A one-dimensional cluster A₄B with contact forces

The real line holds four bosons A of mass 9 and one particle B of mass 2. H = Σpᵢ²/2mᵢ + Σgᵢⱼδ(xᵢ − xⱼ) over ten pairs (ħ = 1), where g(AA) = −1 and g(AB) = −2. Is A₄B stable, and where is the bottom E of its spectrum?

Decimal bounds, including those on the margin of stability, are rounded outwards (lower ones down, upper ones up). Percentages come from the printed bounds.

A pair of reduced mass μ has the cusp exp(−κ|x|), with κ = −μg: κ(AA) = 1 × 9/2 = 9/2 and κ(AB) = 2 × 18/11 = 36/11. So A₂ is bound at −½ × 9/2 × 1 = −9/4 and AB is bound at −½ × 36/11 × 2 = −36/11.

Hall–Post: the internal kinetic energy is the sum of the pairs' relative ones with weights (mᵢ + mⱼ)/38, and each weight divides that pair's energy. That gives E ≥ −6 × (9/4)/(9/19) − 4 × (36/11)/(11/38) = −17841/242 ≥ −73.7232.

Barta: E is at least the least Hψ/ψ of any positive ψ. The product ψ of the ten cusps cancels every δ, and decays in each gap at the rate a = Σκ of the pairs spanning it. With vᵢ = −∂ᵢ ln ψ/mᵢ, the three orderings up to reflection have
ordering | a | v | Hψ/ψ = −Σ½mv² | probability
AAAAB | 369/22, 270/11, 513/22, 144/11 | −41/22, −19/22, 3/22, 25/22, 72/11 | −15129/968 − 3249/968 − 81/968 − 5625/968 − 5184/121 = −16389/242 | 205/441
AAABA | 369/22, 270/11, 513/22, 369/22 | −41/22, −19/22, 3/22, 36/11, 41/22 | −15129/968 − 3249/968 − 81/968 − 1296/121 − 15129/968 = −999/22 | 160/441
AABAA | 369/22, 270/11, 270/11, 369/22 | −41/22, −19/22, 0, 19/22, 41/22 | −15129/968 − 3249/968 − 3249/968 − 15129/968 = −9189/242 | 76/441
The least value, in AAAAB, proves E ≥ −16389/242 ≥ −67.7232. The probabilities go as 1/Πa, halved for AABAA with no separate mirror image, and averaging gives E ≤ −109/2 = −54.5000.

The v need not be a gradient. Squaring ∂ᵢ + mᵢvᵢ proves E ≥ −max Σ½mv² whenever the separation speeds of two neighbours, before and after their exchange, add up to at least −2g: 2 for AA and 4 for AB. The optimum rounds to this, with v reversed and negated in mirror images.
ordering | v | Σ½mv²
AAAAB | −1.81, −0.81, 0.19, 1.19, 5.62 | 55.8142
AAABA | −2, −1, 0, 2.81, 2.38 | 55.8859
AABAA | −2.19, −1.19, 0, 1.19, 2.19 | 55.9098
In AAAAB, for instance, AA has 2 × 1 = 2 and AB has 4.43 − 0.43 = 4 with AAABA. Hence E ≥ −55.9098.

For an upper bound, let the rate in a gap depend freely on the two groups that it separates: a = 18 for A–A₃B, 11.5 for B–A₄, 25.9 for A₂–A₂B and 23.8 for AB–A₃.
ordering | probability | v | Σ½mv² | contacts Σga
AAAAB | 0.5175 | −2, −79/90, 7/30, 41/30, 5.75 | 63.18 | −18 − 25.9 − 23.8 − 23 = −90.7
AAABA | 0.3306 | −2, −79/90, 7/30, 2.9, 2 | 48.12 | −18 − 25.9 − 47.6 − 36 = −127.5
AABAA | 0.1519 | −2, −79/90, 0, 79/90, 2 | 42.93 | −18 − 51.8 − 51.8 − 18 = −139.6
The unrounded entries give E ≤ −55.1685, and sums of 3, 8 and 24 such functions, with identical particles told apart and then symmetrized, give −55.2566, −55.3209 and −55.3368 (12 s).

Against E ≤ −55.3368, relative gaps are 33% for Hall–Post, 22% for Barta and 0.92% for the unrounded v, whose bound is −55.8483 (8 ms). Uncertified, the optimum's multipliers (and the trial state) give probability 0.568 (0.530) to AAAAB, 0.299 (0.323) to AAABA and 0.133 (0.147) to AABAA, while ⟨δ⟩ is 8.97 (9.12) for AA and 7.23 (6.99) for AB.

The same bound on the fragments gives thresholds of at least −29.0348 for A + A₃B, −45/2 for B + A₄, at least −14.5001 for A₂ + A₂B and −135/11 for AB + A₃. So A₄B is stable, by at least 26.3020, or about 48% of |E|.